²⁹Si in the d5/2–s1/2 shell model with a contact force

²⁹Si is modelled as six protons and seven neutrons outside an inert ¹⁶O core, in the finite basis of the orbits 0d5/2 and 1s1/2 at ε = 0 and 0.9 MeV. They interact only through the contact force −C b³ δ(r₁ − r₂), for oscillator orbitals of length b, with C = 80 MeV for pairs of isospin 0 and 50 MeV for isospin 1. Bound the ground-state energy E, the lowest of 34 levels.

After allowing for any numerical error, bounds are rounded outwards (lower ones down, upper ones up). Gaps come from the printed numbers.

Diagonal elements of the interaction V, in MeV:
d5/2–d5/2, J = 0…5: −2.50, −2.17, −0.57, −1.22, −0.24, −1.90
d5/2–s1/2, J = 2, 3: −0.63, −1.59 (T = 0) and −0.60, 0 (T = 1)
s1/2–s1/2, J = 0, 1: −2.03, −3.25
Between J = 0 pairs in d5/2, s1/2, V ≈ [−2.50, −0.86; −0.86, −2.03].

Average over all determinants of protons (d5/2)⁶, neutrons (d5/2)⁶ (s1/2)¹. Pair counts times means of the unrounded V, isospin 0 then 1, are 21·(−1.7143) + 45·(−0.5000) for d5/2–d5/2 and 3·(−1.1905) + 9·(−0.2480) for d5/2–s1/2. With Σε = 0.9, this centroid gives E ≤ −63.40.

H is the sum over 78 pairs of V + (ε₁ + ε₂)/12, whose lowest eigenvalues, with their (J, T), are at least −3.687 (1, 0), −3.105 (0, 1), −2.311 (3, 0) and −1.905 (5, 0). So E ≥ 78·(−3.687) ≥ −287.59. By Sasaki's bound one pair state holds at most (13 − 1)/2 = 6 pairs, so filling the multiplets gives E ≥ 18·(−3.687) + 18·(−3.105) + 42·(−2.311) ≥ −219.32.

Minimizing ⟨H⟩ over two-body density matrices that obey necessary conditions gives a lower bound. Coupled to good angular momentum, the matrix has 16 entries, with ⟨T²⟩ ≥ 3/4. D, Q and G require ⟨O†O⟩ ≥ 0 for O = aa, a†a† and a†a, and T1 and T2 require ⟨O†O + OO†⟩ ≥ 0 for a†a†a† and a†a†a, in blocks labelled by the rank and isospin of O. Where a row's optimum clearly violates a block not yet imposed, one is named.
conditions | blocks, largest size | E ≥ | gap | violated eigenvalue | time
D | 8, 2 | −256.13 | 10728% | G(2, 0): −8.4 | 10 ms
DQ | 16, 2 | −67.85 | 150% | G(1, 0): −0.16 | 20 ms
DG | 20, 3 | −71.22 | 339% | Q(3, 0): −0.23 | 20 ms
DQG | 28, 3 | −66.69 | 85% | T2(5/2, 1/2): −0.056 | 30 ms
+T1 | 40, 6 | −66.69 | 85% | T2(5/2, 1/2): −0.056 | 50 ms
+T2 | 55, 18 | −66.27 | 61% | – | 0.1 s
From above, Hartree–Fock (0.1 s) gives −63.69 and diagonalization (34 states, 10 ms) gives −65.18. So −66.27 ≤ E ≤ −65.18 MeV, with the lower bound from the +T2 row, whose own certificate isn't printed. Gaps to that upper bound are shares of 1.78 MeV, the trial state's gain below the centroid.

In the trial state, the DQG certificate's squares make up its gap of 1.51 MeV (G 75%, Q 25%). Of its 12 G blocks, these matter most. Listed, from unrounded values, are the lowest eigenvalue at the DQ optimum, the MeV lost if the block is dropped, its squares' value in the trial state, and the main transitions in its leading square.
block | eigenvalue | loss | value | transitions
(2, 0) | −0.10 | 0.26 | 0.27 | 55% d5/2→s1/2, 45% s1/2→d5/2
(1, 0) | −0.16 | 0.17 | 0.15 | 99% d5/2→d5/2
(3, 0) | −0.08 | 0.10 | 0.71 | 97% d5/2→d5/2

The orbits' occupations (uncertified), and the number of pairs in the fullest J = 0 isotriplet, with I the total spin:
optimum | d5/2 | s1/2 | pairs | ⟨I²⟩
DQ | 9.96 | 3.04 | 3.43 | −15.6
DQG | 9.63 | 3.37 | 3.32 | 0.9
+T1 | 9.63 | 3.37 | 3.32 | 0.9
+T2 | 9.69 | 3.31 | 3.19 | 4.0
Hartree–Fock | 9.25 | 3.75 | 2.65 | 15.7
diagonalization | 9.23 | 3.77 | 2.90 | 8.8

With ⟨H⟩ ≤ −65.18 added, the last rung proves that the lowest state has, on average, 8.99 to 11.31 nucleons in d5/2 and 1.69 to 4.00 in s1/2. So d5/2 holds at least 0.69 fewer than the 12 of simple filling.